The transverse-field Ising model on a 2×8 grid, at Γ = 3

With Pauli matrices on 16 sites, H = C − Γ Σ Xᵢ and C = Σ J ZᵢZⱼ over 22 bonds:
J = 1 on the path 1–2–…–8, the path 9–10–…–16, 1–9, 2–10, 3–11, 4–12, 5–13, 6–14, 7–15, 8–16
Bound the lowest energy E₀.

Bounds are rounded outwards (lower ones down, upper ones up), and the values g(b) are rounded down before they are summed. Errors come from the printed bounds.

C is least, −22, in 2 configurations, such as {2,4,6,8,9,11,13,15} down. So −22 − 16×3 = −70 ≤ E₀ ≤ −48, the energy with every X = 1. Give each site half of its bonds' energy, of size at most ½Σ|J|. Xᵢ anticommutes with that, so E₀ ≥ −4×√(3² + 1²) − 12×√(3² + 1.5²) ≥ −52.899.

No off-diagonal element is positive, so E₀ ≥ min Hψ/ψ over configurations, for any ψ > 0 (Barta). Take ψ = r^(C/2) with r = 0.8513. If flipping site i raises C by 2bᵢ, then Hψ/ψ = Σ g(bᵢ) with g(b) = −b/2 − 3×0.8513ᵇ, which is at least −3.351 at b = 3, −3.175 at 2, −3.054 at 1, −3 at 0, −3.025 at −1, −3.14 at −2, −3.363 at −3. The worst configuration at 8 of the 21 values of C:
C | configurations | down spins of the worst | Hψ/ψ
−22 | 2 | {2,4,6,8,9,11,13,15} | 12g(3) + 4g(2) ≥ −52.912
−18 | 22 | {1,3,5,7,10,12,14} | 11g(3) + 2g(2) + g(1) + g(0) + g(−2) ≥ −52.405
−16 | 56 | {2,4,6,8,9,11,13} | 9g(3) + 3g(2) + 2g(1) + g(0) + g(−3) ≥ −52.155
−6 | 4760 | {1,3,5,10,12} | 7g(3) + 2g(2) + g(1) + g(−1) + 2g(−2) + 3g(−3) ≥ −52.255
0 | 11,760 | {2,4,9,11} | 5g(3) + 2g(2) + g(1) + g(−1) + 2g(−2) + 5g(−3) ≥ −52.279
8 | 2384 | {2,8,9} | g(3) + 3g(2) + g(1) + g(0) + 2g(−1) + 8g(−3) ≥ −51.884
18 | 22 | {1} | g(2) + g(0) + g(−1) + 2g(−2) + 11g(−3) ≥ −52.473
22 | 2 | {} | 4g(−2) + 12g(−3) ≥ −52.916
The other 13 values of C give at least −52.327, so Barta's bound is E₀ ≥ −52.916.

The eigenvector certifies −49.96202 ≤ E₀ ≤ −49.96201. It has mean X ≈ 0.95, and weight ≈ 0.0018 on the 2 minima of C. Optimized Barta and Rayleigh bounds, with sizes counted after symmetry, and errors from that upper end relative to the 1.96201 that it gains below −48:
  log ψ ∝ C (1 parameter): −52.908 (150%) and −49.914 (2.4%)
  a weight per bond (8 parameters): −52.844 (147%) and −49.914 (2.4%)
  + ZᵢZⱼ at distance 2 (15 parameters, 0.3 s): −50.600 (33%) and −49.9592 (0.14%)
  + all ZᵢZⱼ (36 parameters, 1 s): −50.140 (9.1%) and −49.96171 (0.015%)
  + any function of each bᵢ (39 parameters, 0.7 s): −50.049 (4.4%) and −49.96189 (<0.01%)
Minimizing ⟨H⟩ subject only to ⟨O†O⟩ ≥ 0 needs no enumeration. It gives −50.033 (3.6%; 112 moments) with O spanned by 1 and single Paulis, −50.033 (3.6%; 247 moments) with bond ZZ too and −49.9643 (0.12%; 1655 moments, 2 s) with all bond strings.

The two simple lower bounds at other fields, each retuned:
Γ | anticommutation ≥ | r | Barta ≥ | E₀ ≤
0.25 | −22.38 | 0.426 | −22.42 | −22.18
1 | −27.30 | 0.6674 | −27.35 | −25.06
10 | −161.55 | 0.9514 | −161.55 | −160.55